Sharing out the kinetic energy in H₆⁵⁺ as a crossed double fork

Nucleus 1 (charge 1) is at (0,0,0.48); nucleus 2 (charge 1) is at (0,0,−0.48); nuclei 3,4 (charge 1) are at height z = 1.2, 0.6 from the z axis, at azimuths 0° and 180°; nuclei 5,6 (charge 1) are at height z = −1.2, 0.6 from the z axis, at azimuths 90° and 270°. They are held fixed. An electron in ℝ³, at distances r₁, …, r₆ from them, has H = −½Δ − 1/r₁ − … − 1/r₆ in atomic units. How well do fragments of fewer than 6 nuclei bound its ground energy E from below?

Bounds are rounded outwards (lower ones down, upper ones up). Gaps, and the percentages of them closed, come from the printed bounds.

The point group D₂d makes the sites within {1,2} and {3–6} equivalent. The distances are
site | to 1 | to 2 | to 3 | to 4 | to 5 | to 6
1 | 0 | 0.96 | 0.937 | 0.937 | 1.78 | 1.78
3 | 0.937 | 1.78 | 0 | 1.2 | 2.55 | 2.55

If H is an average of Hamiltonians with charges on fewer sites, E is at least the average of their ground energies, since H's ground state is a trial state for each of these fragments. If each fragment's weight is shared among its images under D₂d, it's enough to match the total charges 2 on {1,2} and 4 on {3–6}. Single atoms do best with charge 6 each and the weights 1/3 and 2/3, which gives E ≥ −18. For more sites, a search with linear programs picks weights, and charges in steps of 0.5. Beyond pairs it skips some sets of sites, favouring the most spread out. Pairs are certified in spheroidal coordinates, larger fragments by Birman–Schwinger.

With nearest-neighbour pairs:
−½Δ − 2/r₁ − 4/r₃ (sites 0.937 apart) ≥ −10.196, weight 1
Its images average to H, so E ≥ −10.196.

With all pairs:
−½Δ − 3/r₁ − 3/r₅ (sites 1.78 apart) ≥ −6.354, weight 2/3
−½Δ − 3/r₃ − 3/r₅ (sites 2.55 apart) ≥ −5.710, weight 1/3
The charges add up: (2/3)(3) = 2 on {1,2}; (2/3)(3) + (1/3)(6) = 4 on {3–6}. So E ≥ −(2/3)(6.354) − (1/3)(5.710) ≥ −6.140.

With triples:
−½Δ − 2/r₁ − 1.5/r₅ − 1.5/r₆ (sites 1.78, 1.78, 1.2 apart) ≥ −4.009, weight 1/6
−½Δ − 2.5/r₁ − 2/r₅ − 2/r₆ ≥ −5.735, weight 2/3
−½Δ − 1.5/r₃ − 1.5/r₄ − 2/r₅ (sites 1.2, 2.55, 2.55 apart) ≥ −3.452, weight 1/6
The charges add up: (1/6)(2) + (2/3)(2.5) = 2 on {1,2}; (1/6)(3) + (2/3)(4) + (1/6)(5) = 4 on {3–6}. So E ≥ −(1/6)(4.009) − (2/3)(5.735) − (1/6)(3.452) ≥ −5.067.

With quadruples:
−½Δ − 1.5/r₁ − 1.5/r₂ − 1.5/r₃ − 1.5/r₅ (sites 0.96, 0.937, 1.78, 1.78, 0.937, 2.55 apart) ≥ −5.259, weight 1/3
−½Δ − 1.5/r₁ − 1.5/r₃ − 1.5/r₅ − 1.5/r₆ (sites 0.937, 1.78, 1.78, 2.55, 2.55, 1.2 apart) ≥ −4.483, weight 2/3
The charges add up: (1/3)(3) + (2/3)(1.5) = 2 on {1,2}; (1/3)(3) + (2/3)(4.5) = 4 on {3–6}. So E ≥ −(1/3)(5.259) − (2/3)(4.483) ≥ −4.742.

All 6 nuclei together, with 16 Sturmian shells each, give −4.5255 ≤ E ≤ −4.5234 in 1.9 s. Gaps are measured from −4.5234.
fragments | site sets tried | lower | gap/(−E) | previous gap closed | added time
atoms | 2 | −18 | 298% | – | –
nearest-neighbour pairs | 1 | −10.196 | 125% | 58% | 0.1 s
all pairs | 5 | −6.140 | 36% | 72% | 0.2 s
triples | 4 | −5.067 | 12% | 66% | 8.9 s
quadruples | 5 | −4.742 | 4.8% | 60% | 11 s

By weight, the chosen pairs are 2.04 apart, against 1.63 over all 15 pairs. Searching again without one pair and its equivalents takes −6.140 to −6.743 for {3,5} and −6.594 for {1,5}. The pair bound lets each fragment choose its own state, with these uncertified moments:
state | ⟨−½Δ⟩ | ⟨1/r⟩ at 1,2 | ⟨1/r⟩ at 3–6
{1,5}, charges 3, 3 | 4.02 | 1.73 | 1.73
{3,5}, charges 3, 3 | 4.35 | – | 1.68
all 6 | 1.3 | 1.33 | 0.801
On average they pay 4.13 of kinetic energy for 10.3 of attraction, where the real state pays 1.3 for 5.8.

The nuclei repel by at least 10.78, so the −10.196 from nearest-neighbour pairs, unlike the atoms' bound, puts this geometry above −0.5, the energy of hydrogen and 5 distant bare nuclei.